Density-matrix bounds for HPPPH as the P1–P2 bond stretches, (7e, 7o)

The model geometry is planar C2v, with these bond lengths in Å: P1–P2, P2–P3 2.11; P1–H1, P3–H2 1.43. Angles: P3–P2–P1 98°, H1–P1–P2 93°. Dihedral: P3–P2–P1–H1 180°. From there P1–P2 is set to r = 1.8, 2.11, 2.5, 3.1, 3.6, 4.2 and 5.3 Å, the pieces moving rigidly. At each point H is the Coulomb Hamiltonian of 7 electrons in the 7 natural orbitals of a ²A″ CASSCF/cc-pVDZ solution, with 20 inner orbitals (17 a′, 3 a″) kept full. This finite model is defined by its integrals in double precision, and its lower bounds say nothing about the continuum.

Orbitals at 2.11 Å (Cs labels; main atomic weights):
1 (a′): σ(P3–H2); P3 3p 42%, H2 1s 40%
2 (a′): σ(P1–P2); P1 3p 43%, P2 3p 40%
3 (a″): π(P–P); P2 3p 50%, P1 3p 31%
4 (a″): nonbonding π; P3 3p 62%, P1 3p 37%
5 (a″): π*(P–P); P2 3p 50%, P1 3p 31%
6 (a′): σ*(P1–P2); P1 3p 39%, P2 3p 36%
7 (a′): σ*(P3–H2); H2 1s 41%, P3 3p 39%

E(r) is H's lowest doublet eigenvalue, in millihartree (mEh) from −1023.331 hartree. The correlation energy will mean its depth below Φ, the high-spin determinant of these orbitals with most weight in that state. How do the lower bounds hold up along this path, and what do they prove about its shape?

Energy bounds are rounded outwards (lower ones down, upper ones up). The gaps and percentages that follow come from the printed numbers.

⟨H⟩ is linear in the one- and two-electron density matrices (the moments), so its minimum under conditions that every state obeys is a lower bound, here certified in interval arithmetic. The minimizing moments are called the optimum. With annihilators a, occupations n = a†a and their total N, ⟨B†B⟩ ≥ 0 for any linear combination B of monomials aa (D), a†a† (Q) or a†a (G). For aaa (T1) or a†aa (T2), the three-electron terms cancel in ⟨B†B + BB†⟩ ≥ 0. With S_z = S = 1/2, the sum rules are ⟨X(N↑ − 4)⟩ = ⟨X(N↓ − 3)⟩ = ⟨XS₊⟩ = 0 for X = 1 or a†a.

Full CI gives the trial state Ψ (²A″), which is numerically exact, so the gaps below are the lower bounds' own slack.
r | natural occupations | weight of Φ | correlation energy | E ≤
1.8 Å | 1.99 1.98 1.94 1.00 0.06 0.02 0.01 | 0.94 | 49.8 | −17.148
2.11 Å | 1.98 1.97 1.86 1.00 0.14 0.03 0.02 | 0.87 | 72.9 | −72.458
2.5 Å | 1.98 1.93 1.83 1.00 0.17 0.07 0.02 | 0.85 | 75.4 | −60.613
3.1 Å | 1.98 1.82 1.71 1.00 0.29 0.18 0.02 | 0.75 | 97.1 | −27.854
3.6 Å | 1.97 1.81 1.41 1.00 0.59 0.19 0.02 | 0.57 | 131 | −14.900
4.2 Å | 1.97 1.81 1.19 1.00 0.81 0.19 0.02 | 0.43 | 168 | −10.538
5.3 Å | 1.97 1.81 1.04 1.00 0.96 0.19 0.02 | 0.35 | 208 | −9.283
At 3.6 Å, 4.2 Å and 5.3 Å, Φ is a poor reference. It may lie well above the Hartree–Fock determinant, which would make the relative gaps there look smaller.

Lower bounds, with each gap as a share of the correlation energy:
r | DQ | DQG | DQG+T1 | DQG+T1+T2
1.8 Å | −98.0 (162%) | −19.34 (4.4%) | −17.623 (0.95%) | −17.176 (0.056%)
2.11 Å | −262.8 (261%) | −76.84 (6.0%) | −73.495 (1.4%) | −72.622 (0.22%)
2.5 Å | −363 (401%) | −66.81 (8.2%) | −61.992 (1.8%) | −60.846 (0.31%)
3.1 Å | −415 (399%) | −34.49 (6.8%) | −29.372 (1.6%) | −28.171 (0.33%)
3.6 Å | −433 (319%) | −21.23 (4.8%) | −16.148 (0.95%) | −15.161 (0.20%)
4.2 Å | −453 (263%) | −16.44 (3.5%) | −11.452 (0.54%) | −10.749 (0.13%)
5.3 Å | −490 (231%) | −14.98 (2.7%) | −10.038 (0.36%) | −9.475 (0.092%)
mean seconds | 0.3 | 0.5 | 0.9 | 6.6

Next is the DQG optimum, uncertified. An eigenvalue is the least value of a condition's mean square over B with coefficients of norm 1 (– if above −10⁻⁵).
r | DQG gap | largest difference from Ψ's occupations | T1 eigenvalue | T2 eigenvalue | gap closed by T1
1.8 Å | 2.192 | 0.0053 | −0.0038 | −0.0070 | 78%
2.11 Å | 4.382 | 0.0083 | −0.0072 | −0.012 | 76%
2.5 Å | 6.197 | 0.011 | −0.012 | −0.017 | 78%
3.1 Å | 6.636 | 0.011 | −0.024 | −0.036 | 77%
3.6 Å | 6.33 | 0.010 | −0.027 | −0.041 | 80%
4.2 Å | 5.902 | 0.011 | −0.028 | −0.042 | 85%
5.3 Å | 5.697 | 0.0048 | −0.029 | −0.043 | 87%

At 2.11 Å, Ψ has the leading weights |2221000⟩ 0.873, |2211100⟩ 0.065, |2201200⟩ 0.028 (digits are occupations of that point's natural orbitals, in order). The DQG optimum violates T1, for example on orbitals 1 [σ(P3–H2)], 6 [σ*(P1–P2)] and 7 [σ*(P3–H2)]. For B = a₇↓a₆↓a₁↓ (braces are anticommutators), {B†, B} = n₁↓n₆↓n₇↓ + (1−n₁↓)(1−n₆↓)(1−n₇↓) = 1 − n₁↓ − n₆↓ − n₇↓ + n₁↓n₆↓ + n₁↓n₇↓ + n₆↓n₇↓ has the mean 0.001 in Ψ, but −0.002 in that optimum. Alone, this inequality gives E ≥ −76.81, closing 0.7% of the gap.

That optimum also violates T2, for example on orbitals 1 [σ(P3–H2)], 2 [σ(P1–P2)], 6 [σ*(P1–P2)] and 7 [σ*(P3–H2)]. Take B₁ = a†₁↑a₆↓a₁↓ and B₂ = a†₂↑a₇↓a₁↓.
rounded mean of | Ψ | DQG
{B₁†, B₁} = (1−n₁↑)n₁↓n₆↓ + n₁↑(1−n₁↓)(1−n₆↓) = n₁↑ − n₁↑n₁↓ − n₁↑n₆↓ + n₁↓n₆↓ | 0.0034 | 0.0005
{B₂†, B₂} = n₁↓(1−n₂↑)n₇↓ + (1−n₁↓)n₂↑(1−n₇↓) | 0.0030 | 0.0001
{B₁†, B₂} = −[n₁↓ + (1−n₁↓)]a†₂↑a†₆↓a₇↓a₁↑ = −a†₂↑a†₆↓a₇↓a₁↑ | −0.0021 | −0.0019
In the last column the cross term's size exceeds the Cauchy–Schwarz limit √(0.0005×0.0001) = 0.0002. For B = B₁ + B₂, ⟨B†B + BB†⟩ = 0.0005 + 0.0001 − 2×0.0019 = −0.0032, against 0.0022 in Ψ. Alone, this 2×2 block gives E ≥ −76.82, closing 0.5% of the gap.

At 3.1 Å, where the DQG gap is largest in mEh, Ψ has the leading weights |2221000⟩ 0.746, |2201200⟩ 0.105, |2021020⟩ 0.064. The DQG optimum violates T2, for example on orbitals 2 [π(P2–P3)], 3 [σ(P1–P2)], 5 [σ*(P1–P2)] and 6 [π*(P2–P3)]. Take B₁ = a†₃↑a₂↓a₂↑ and B₂ = a†₅↓a₆↓a₂↓.
rounded mean of | Ψ | DQG
{B₁†, B₁} = n₂↑n₂↓(1−n₃↑) + (1−n₂↑)(1−n₂↓)n₃↑ = n₃↑ + n₂↑n₂↓ − n₂↑n₃↑ − n₂↓n₃↑ | 0.182 | 0.169
{B₂†, B₂} = n₂↓(1−n₅↓)n₆↓ + (1−n₂↓)n₅↓(1−n₆↓) | 0.008 | 0.002
{B₁†, B₂} = −[n₂↓ + (1−n₂↓)]a†₂↑a†₅↓a₆↓a₃↑ = −a†₂↑a†₅↓a₆↓a₃↑ | 0.034 | 0.039
In the last column the cross term's size exceeds the Cauchy–Schwarz limit √(0.169×0.002) = 0.018. For B = B₁ − 3B₂, ⟨B†B + BB†⟩ = 0.169 + 9×0.002 − 6×0.039 = −0.047, against 0.050 in Ψ. Alone, this 2×2 block gives E ≥ −34.44, closing 0.8% of the gap.

That optimum also violates T1, for example on orbitals 2 [π(P2–P3)], 3 [σ(P1–P2)], 5 [σ*(P1–P2)] and 6 [π*(P2–P3)]. Take B₁ = a₅↓a₂↓a₂↑ and B₂ = a₆↓a₃↑a₂↓.
rounded mean of | Ψ | DQG
{B₁†, B₁} = n₂↑n₂↓n₅↓ + (1−n₂↑)(1−n₂↓)(1−n₅↓) = 1 − n₂↑ − n₂↓ − n₅↓ + n₂↑n₂↓ + n₂↑n₅↓ + n₂↓n₅↓ | 0.182 | 0.166
{B₂†, B₂} = n₂↓n₃↑n₆↓ + (1−n₂↓)(1−n₃↑)(1−n₆↓) | 0.007 | 0.003
{B₁†, B₂} = −[n₂↓ + (1−n₂↓)]a†₂↑a†₅↓a₆↓a₃↑ = −a†₂↑a†₅↓a₆↓a₃↑ | 0.034 | 0.039
In the last column the cross term's size exceeds the Cauchy–Schwarz limit √(0.166×0.003) = 0.022. For B = B₁ − 3B₂, ⟨B†B + BB†⟩ = 0.166 + 9×0.003 − 6×0.039 = −0.041, against 0.041 in Ψ. Alone, this 2×2 block gives E ≥ −34.45, closing 0.6% of the gap.

At 5.3 Å, Ψ has the leading weights |2221000⟩ 0.347, |2201200⟩ 0.311, |2211100⟩ 0.218. The DQG optimum violates T2, for example on orbitals 2 [π(P2–P3)], 3 [σ(P1–P2)], 5 [σ*(P1–P2)] and 6 [π*(P2–P3)]. Take B₁ = a†₅↓a₆↑a₃↑ and B₂ = a†₆↓a₆↑a₂↑.
rounded mean of | Ψ | DQG
{B₁†, B₁} = n₃↑(1−n₅↓)n₆↑ + (1−n₃↑)n₅↓(1−n₆↑) = n₅↓ − n₃↑n₅↓ + n₃↑n₆↑ − n₅↓n₆↑ | 0.364 | 0.378
{B₂†, B₂} = n₂↑n₆↑(1−n₆↓) + (1−n₂↑)(1−n₆↑)n₆↓ | 0.019 | 0.006
{B₁†, B₂} = −[n₆↑ + (1−n₆↑)]a†₃↑a†₆↓a₅↓a₂↑ = −a†₃↑a†₆↓a₅↓a₂↑ | 0.075 | 0.073
In the last column the cross term's size exceeds the Cauchy–Schwarz limit √(0.378×0.006) = 0.048. For B = B₁ − 4B₂, ⟨B†B + BB†⟩ = 0.378 + 16×0.006 − 8×0.073 = −0.110, against 0.068 in Ψ. Alone, this 2×2 block, the better of two tried, gives E ≥ −14.90, closing 1.4% of the gap.

One point's lower bound and another's upper bound enclose E(5.3 Å) − E(2.11 Å), which the trial energies put at 63.175.
conditions | at least | at most | width over that
DQG | −14.98 − (−72.458) = 57.478 | −9.283 − (−76.84) = 67.557 | 16%
DQG+T1 | −10.038 − (−72.458) = 62.42 | −9.283 − (−73.495) = 64.212 | 2.8%
DQG+T1+T2 | −9.475 − (−72.458) = 62.983 | −9.283 − (−72.622) = 63.339 | 0.56%
DQG proves that 2.11 Å is the lowest of these points in this orbital space, whereas DQ cannot rule out 1.8 Å, 2.5 Å, 3.1 Å, 3.6 Å, 4.2 Å or 5.3 Å.